Counting the bound states of a sech-type well in four-dimensional hyperbolic space

(a) A particle in four-dimensional hyperbolic space of curvature −1 has H = −∇² + V with V = −8 sech²r − sech⁴r (ħ²/2m = 1), where r is the distance from a fixed point. How many levels E₀ < E₁ < … lie below the continuum among radial states? Also enclose the highest of them.
(b) As in (a), with V = −12 sech²r − sech⁴r.

Bounds are rounded outwards (lower ones down, upper ones up). Gaps and percentages come from the rounded numbers as printed.

(a) All levels below are those among radial states. Here ∇²ψ = ψ″ + 3ψ′ coth r, with weight sinh³r. Put y = sech²r ∈ (0, 1], so that y′ = −2y tanh r, tanh²r = 1 − y and V = −8y − y². The continuum starts at 9/4, which is also the min–max value of any level that doesn't exist.

The Pöschl–Teller potential V₀ = −12y has levels eₙ = 9/4 − (3/2 − 2n)² for n < 3/4, and a continuum from 9/4. Since
  V − V₀ = 4y − y² = y(4 − y) ≥ 0
min–max gives E₁ ≥ 9/4. So there is at most one level among radial states.

The state ψ = (sech r)^a has ⟨yⁿ⁺¹⟩/⟨yⁿ⟩ = (2a + 2n − 3)/(2a + 2n + 1), and kinetic energy 4a²/(2a + 1). So ⟨H⟩ = 4a²/(2a + 1) − 8(2a − 3)/(2a + 1) − (2a − 1)(2a − 3)/((2a + 1)(2a + 3)), which has a minimum near a = 2.49, and a = 5/2 gives E₀ ≤ 25/6 − 8/3 − 1/6 = 4/3 < 1.33334. That is below 9/4, so the count among radial states is exactly one.

For real W(r), integrating ‖ψ′ + Wψ‖² by parts gives H = A†A + U, with A = d/dr + W and U = V + div W − W², where div W = W′ + 3W coth r. As A†A ≥ 0, E₀ ≥ inf U, and a number lies under U if the difference can be written with no negative term. With W = a tanh r, U = 3a − a² + (a² + a − 8)y − y², and inf U is largest near a = 2.54. For W = (51/20) tanh r,
  div W = 153/20 + 51y/20 and W² = 2601/400 − 2601y/400
  U = 459/400 + 421y/400 − y²
  U − 57/50 = 3/400 + 421y/400 − y² = y(421/400 − y) + 3/400 ≥ 0
so E₀ ≥ 57/50 = 1.14.

So 1.14000 ≤ E₀ ≤ 1.33334, a gap of 21% of its binding energy (0.917). Numerically (uncertified) E₀ ≈ 1.332860. On the same scale the lower bound misses it by 21%, and the upper by 0.052%.

(b) Put y = sech²r ∈ (0, 1], so that y′ = −2y tanh r, tanh²r = 1 − y and V = −12y − y².

The Pöschl–Teller potential V₀ = −63y/4 has levels eₙ = 9/4 − (2 − 2n)² for n < 1, and a continuum from 9/4. Since
  V − V₀ = 15y/4 − y² = y(15/4 − y) ≥ 0
min–max gives E₁ ≥ 9/4. So there is at most one level among radial states.

The state ψ = (sech r)^a has ⟨yⁿ⁺¹⟩/⟨yⁿ⟩ = (2a + 2n − 3)/(2a + 2n + 1), and kinetic energy 4a²/(2a + 1). So ⟨H⟩ = 4a²/(2a + 1) − 12(2a − 3)/(2a + 1) − (2a − 1)(2a − 3)/((2a + 1)(2a + 3)), which has a minimum near a = 3.12, and a = 3 gives E₀ ≤ 36/7 − 36/7 − 5/21 = −5/21 < −0.2380. That is below 9/4, so the count among radial states is exactly one.

With W = (a + by) tanh r, U = 3a − a² + (a² − 2ab + a + b − 12)y + (2ab − b² + 3b − 1)y² + b²y³, and inf U is largest near a = 3.08 and b = 0.109. For W = (77/25 + 11y/100) tanh r,
  div W = 231/25 + 319y/100 + 33y²/100 and W² = 5929/625 − 11011y/1250 − 1331y²/2000 − 121y³/10000
  U = −154/625 − 3y/2500 − 9y²/2000 + 121y³/10000
  U + 247/1000 = (y − 1/3)²(107/30000 + 121y/10000) + (11/54000 − y/6000) ≥ 0
so E₀ ≥ −247/1000 = −0.247.

So −0.2470 ≤ E₀ ≤ −0.2380, a gap of 0.36% of its binding energy (2.50). Numerically (uncertified) E₀ ≈ −0.24610. On the same scale the lower bound misses it by 0.036%, and the upper by 0.32%.